A particle on a star with four arms with one lead

A particle hops with amplitude −1 along the bonds 1–2, 1–3, 1–4, 1–5, and along semi-infinite chains: one at site 2. The graph's sites have energies ε, and the chains' sites 0. Is the bottom of the spectrum, E₀, a bound state below the band edge −2?
  (a) ε = (1, 2, 0, 0, 1)
  (b) ε = (0, 0, 0, 0, 0)
  (c) ε = (−1, 0, 0, 1, 0)
  (d) ε = (0, −1, 0, −1, 0)

Bounds are rounded outwards (lower ones down, upper ones up). Percentages come from the rounded numbers as printed.

(a) No hopping is positive, so for any positive ψ, H minus the ratios Hψ/ψ is a sum of squares. The least ratio is therefore a lower bound, even if ψ is not normalizable. Let ψ change by a factor x with each step out along a chain, where the ratio is then −x − 1/x. With x = 1 and ψ = (3, 2, 2, 2, 2), Hψ on the graph is
  3 − 2 − 2 − 2 − 2 = −5, 4 − 3 − 2 = −1, −3, −3, 2 − 3 = −1
The least ratio is −5/3 there and −2 outside, so E₀ ≥ −2. So nothing binds below the band. Long waves on a chain approach −2, so E₀ = −2.

(b) With x = 7/10 and ψ = (17, 12, 8, 8, 8), Hψ is
  −12 − 8 − 8 − 8 = −36, −17 − 42/5 = −127/5, −17, −17, −17
The least ratio is −17/8 there and −149/70 outside, so E₀ ≥ −149/70 ≥ −2.1286.

For an upper bound, take x = 5/7 and ψ = (4, 3, 2, 2, 2). A chain at site i has the amplitudes ψᵢx, ψᵢx², …, which add ψᵢ²x²/(1 − x²) to the squared norm and −2ψᵢ²x/(1 − x²) to the energy. Over the chains Σψᵢ² = 9, so ⟨H⟩ = [−2(12 + 8 + 8 + 8) − 9·(35/12)]/[37 + 9·(25/24)] = −786/371 ≤ −2.1185. As that is below −2, the particle binds.

Hence −2.1286 ≤ E₀ ≤ −2.1185, a gap of 8.5% of the trial state's binding energy (2.1185 − 2 = 0.1185). Numerically (uncertified) E₀ ≈ −2.12132, so the lower bound has 72% of the slack.

(c) With x = 1/2 and ψ = (28, 14, 11, 8, 11), Hψ is
  −28 − 14 − 11 − 8 − 11 = −72, −28 − 7 = −35, −28, 8 − 28 = −20, −28
The least ratio is −18/7 there and −5/2 outside, so E₀ ≥ −18/7 ≥ −2.5715.

For an upper bound, take x = 1/2 and ψ = (8, 4, 3, 2, 3). Over the chains Σψᵢ² = 16, so ⟨H⟩ = [−2(32 + 24 + 16 + 24) − 64 + 4 − 16·(4/3)]/[102 + 16·(1/3)] = −410/161 ≤ −2.5465. As that is below −2, the particle binds.

Hence −2.5715 ≤ E₀ ≤ −2.5465, a gap of 4.6% of the trial state's binding energy (2.5465 − 2 = 0.5465). Numerically E₀ ≈ −2.5500, so the lower bound has 86% of the slack.

(d) With x = 1/2 and ψ = (10, 10, 4, 7, 4), Hψ is
  −10 − 4 − 7 − 4 = −25, −10 − 10 − 5 = −25, −10, −7 − 10 = −17, −10
The least ratio is −5/2 there and −5/2 outside, so E₀ ≥ −5/2 = −2.5.

For an upper bound, take x = 1/2 and ψ = (5, 5, 2, 3, 2). Over the chains Σψᵢ² = 25, so ⟨H⟩ = [−2(25 + 10 + 15 + 10) − 25 − 9 − 25·(4/3)]/[67 + 25·(1/3)] = −281/113 ≤ −2.4867. As that is below −2, the particle binds.

Hence −2.5 ≤ E₀ ≤ −2.4867, a gap of 2.7% of the trial state's binding energy (2.4867 − 2 = 0.4867). Numerically E₀ ≈ −2.4893, so the lower bound has 80% of the slack.